What does it cost to align the spins of Fm⁴⁷⁺?

Fm⁴⁷⁺ (iodine-like fermium) has 53 electrons and a fixed nucleus, with H = Σᵢ(−½∇ᵢ² − 100/rᵢ) + W (continuum, nonrelativistic, atomic units), where W sums 1/rᵢⱼ over 1378 pairs. Bound the lowest energy E(S) at total spin S = 1/2, 9/2, 17/2, 25/2, 33/2, 41/2, 43/2, 51/2 and 53/2, and compare it with the ground state's, E₀.

Bounds, including those on the percentage cost of full polarization, are rounded outwards (lower ones down, upper ones up). Gaps and percentages come from the printed numbers.

The Hartree–Fock determinant [Kr] 4d¹⁰ 4f⁷ ⁸S° gives E₀ ≤ −29916. A multiplet of spin S or more has a component with 53/2 + S electrons up and 53/2 − S down, which fill levels separately. Without W, shell n holds n² of each at −5000/n²:

S | up, by shell | down, by shell | Σ 1/(2n²) | E(S) ≥
1/2 | 1 + 4 + 9 + 13 | 1 + 4 + 9 + 12 | 121/32 | −37813
9/2 | 1 + 4 + 9 + 16 + 1 | 1 + 4 + 9 + 8 | 377/100 | −37700
17/2 | 1 + 4 + 9 + 16 + 5 | 1 + 4 + 9 + 4 | 149/40 | −37250
25/2 | 1 + 4 + 9 + 16 + 9 | 1 + 4 + 9 | 92/25 | −36800
33/2 | 1 + 4 + 9 + 16 + 13 | 1 + 4 + 5 | 796/225 | −35378
41/2 | 1 + 4 + 9 + 16 + 17 | 1 + 4 + 1 | 764/225 | −33956
43/2 | 1 + 4 + 9 + 16 + 18 | 1 + 4 | 84/25 | −33600
51/2 | 1 + 4 + 9 + 16 + 22 | 1 | 147/50 | −29400
53/2 | 1 + 4 + 9 + 16 + 23 | 0 | 123/50 | −24600

This already excludes S ≥ 51/2 for the ground state. Smearing the 53 electrons to Gaussians of width s lowers their repulsion, and their difference from a screening charge (charges q shaped like exp(−r²/a²)) has a positive Coulomb energy. Dropping that square gives Onsager's inequality W ≥ Σᵢu(rᵢ) − D, with u(r) = maxₛ[Σq erf(r/√(a² + s²))/r − 1/(√(2π)s)] and D = ΣΣqq′/√(π(a² + a′²)). That leaves independent electrons, whose lowest levels we add up. In −½∇² − 100/r + u with no condition on the spin, (q, a) = (1.6, 0.014), (5.6, 0.04), (15.4, 0.098), (30.3, 0.25) gives D ≤ 7190.52 and, per electron, the lower bounds 1s² −4498.51, 2s² −862.18, 2p⁶ −840.87, 3s² −280.12, 3p⁶ −269.30, 3d¹⁰ −248.68, 4s² −122.56, 4p⁶ −117.35, 4d¹⁰ −107.60, 4f⁷ −94.57, so E₀ ≥ −23116.65 − 7190.52 ≥ −30308.

Refitting the screening for each S, and taking a determinant of that spin, brackets each excitation energy:

S | determinant | E(S) ≤ | E(S) ≥ | E(S) − E₀
1/2 | [Kr] 4d¹⁰ 4f⁷ | −29914 | −30308 | 0 to 394
9/2 | [Kr] 4d⁹ 4f⁷ 5s | −29878 | −30268 | 0 to 430
17/2 | [Kr] 4d⁵ 4f⁷ 5s 5p³ 5d | −29712 | −30090 | 0 to 596
25/2 | [Ar] 3d¹⁰ 4s 4p³ 4d⁵ 4f⁷ 5s 5p³ 5d⁵ | −29483 | −29847 | 69 to 825
33/2 | [Ar] 3d⁶ 4s 4p³ 4d⁵ 4f⁷ 5s 5p³ 5d⁵ 5f⁴ | −28682 | −29016 | 900 to 1626
41/2 | [Ne] 3s² 3p³ 3d⁵ 4s 4p³ 4d⁵ 4f⁷ 5s 5p³ 5d⁵ 5f⁷ 5g | −27778 | −28079 | 1837 to 2530
43/2 | [Ne] 3s 3p³ 3d⁵ 4s 4p³ 4d⁵ 4f⁷ 5s 5p³ 5d⁵ 5f⁷ 5g² | −27528 | −27820 | 2096 to 2780
51/2 | 1s² 2s 2p³ 3s 3p³ 3d⁵ 4s 4p³ 4d⁵ 4f⁷ 5s 5p³ 5d⁵ 5f⁷ 5g⁶ | −24127 | −24351 | 5565 to 6181
53/2 | 1s 2s 2p³ 3s 3p³ 3d⁵ 4s 4p³ 4d⁵ 4f⁷ 5s 5p³ 5d⁵ 5f⁷ 5g⁷ | −19571 | −19757 | 10159 to 10737

Here are the certificates for four of these rows. For S = 17/2, (q, a) = (1.9, 0.015), (7.1, 0.046), (19.5, 0.12), (24.1, 0.3) and D ≤ 6894.98 (the unrounded sum of self-energies near 96.0, 437, 1264, 772 and cross terms near 315, 346, 172, 1216, 636, 1641). For S = 25/2, (q, a) = (2.2, 0.016), (8.7, 0.052), (22.5, 0.14), (19.3, 0.37) and D ≤ 6693.02 (the unrounded sum of self-energies near 121, 581, 1443, 402 and cross terms near 397, 396, 129, 1479, 507, 1239). For S = 43/2, (q, a) = (2.1, 0.016), (8.5, 0.051), (15.8, 0.15), (26.4, 0.39) and D ≤ 5563.98 (the unrounded sum of self-energies near 110, 565, 664, 713 and cross terms near 377, 248, 160, 957, 644, 1126). For S = 53/2, (q, a) = (1.7, 0.023), (5.7, 0.064), (15.2, 0.16), (30.4, 0.38) and D ≤ 4632.59 (the unrounded sum of self-energies near 50.1, 203, 576, 970 and cross terms near 161, 180, 153, 567, 507, 1265). Lower bounds on the filled levels:

subshell | S = 17/2 | S = 25/2 | S = 43/2 | S = 53/2
1s | 1↑ 1↓ −4507.07 | 1↑ 1↓ −4512.50 | 1↑ 1↓ −4562.62 | 1↑ −4671.35
2s | 1↑ 1↓ −869.79 | 1↑ 1↓ −874.91 | 1↑ 1↓ −917.38 | 1↑ −971.37
2p | 3↑ 3↓ −848.70 | 3↑ 3↓ −853.89 | 3↑ 3↓ −898.08 | 3↑ −960.60
3s | 1↑ 1↓ −286.23 | 1↑ 1↓ −290.63 | 1↑ −316.88 | 1↑ −337.56
3p | 3↑ 3↓ −275.54 | 3↑ 3↓ −280.03 | 3↑ −307.78 | 3↑ −331.01
3d | 5↑ 5↓ −255.20 | 5↑ 5↓ −259.88 | 5↑ −291.30 | 5↑ −318.12
4s | 1↑ 1↓ −126.56 | 1↑ −129.57 | 1↑ −140.81 | 1↑ −147.78
4p | 3↑ 3↓ −121.43 | 3↑ −124.48 | 3↑ −136.23 | 3↑ −143.95
4d | 5↑ −111.87 | 5↑ −115.02 | 5↑ −127.95 | 5↑ −136.48
4f | 7↑ −99.20 | 7↑ −102.62 | 7↑ −117.48 | 7↑ −125.86
5s | 1↑ −70.10 | 1↑ −71.36 | 1↑ −75.61 | 1↑ −77.94
5p | 3↑ −67.58 | 3↑ −68.83 | 3↑ −73.23 | 3↑ −75.79
5d | 1↑ −62.96 | 5↑ −64.24 | 5↑ −68.93 | 5↑ −71.65
5f | empty | empty | 7↑ −63.48 | 7↑ −65.85
5g | empty | empty | 2↑ −57.36 | 7↑ −58.72

So E(17/2) ≥ −23194.87 − 6894.98 ≥ −30090, E(25/2) ≥ −23153.90 − 6693.02 ≥ −29847, E(43/2) ≥ −22255.84 − 5563.98 ≥ −27820 and E(53/2) ≥ −15124.31 − 4632.59 ≥ −19757. As −29847 > −29916, every ground state of Fm⁴⁷⁺ has S ≤ 23/2. S = 17/2 is not excluded: its determinant is 204 above the best one, but its gap is 378. Between neighbouring rows the bounds prove E(25/2) < E(33/2), E(33/2) < E(41/2), E(43/2) < E(51/2) and E(51/2) < E(53/2).

Each gap, split by evaluating the steps in the determinant, against its exchange energy X (uncertified):

S | gap | smearing loss | dropped square | the rest | X | gap/X
1/2 | 394 | 173 | 218 | 3 | 413 | 0.95
9/2 | 390 | 170 | 217 | 3 | 412 | 0.95
17/2 | 378 | 165 | 211 | 2 | 407 | 0.93
25/2 | 364 | 157 | 204 | 3 | 406 | 0.90
33/2 | 334 | 143 | 189 | 2 | 390 | 0.86
41/2 | 301 | 127 | 172 | 2 | 382 | 0.79
43/2 | 292 | 123 | 167 | 2 | 382 | 0.76
51/2 | 224 | 92 | 130 | 2 | 354 | 0.63
53/2 | 186 | 69 | 116 | 1 | 330 | 0.56

From S = 1/2 to 53/2 the antiparallel pairs, which no Fermi hole keeps apart, go from 702 to 0, and the smearing loss from 42% to 21% of X. Full polarization costs between 33.9% and 35.5% of the total binding energy.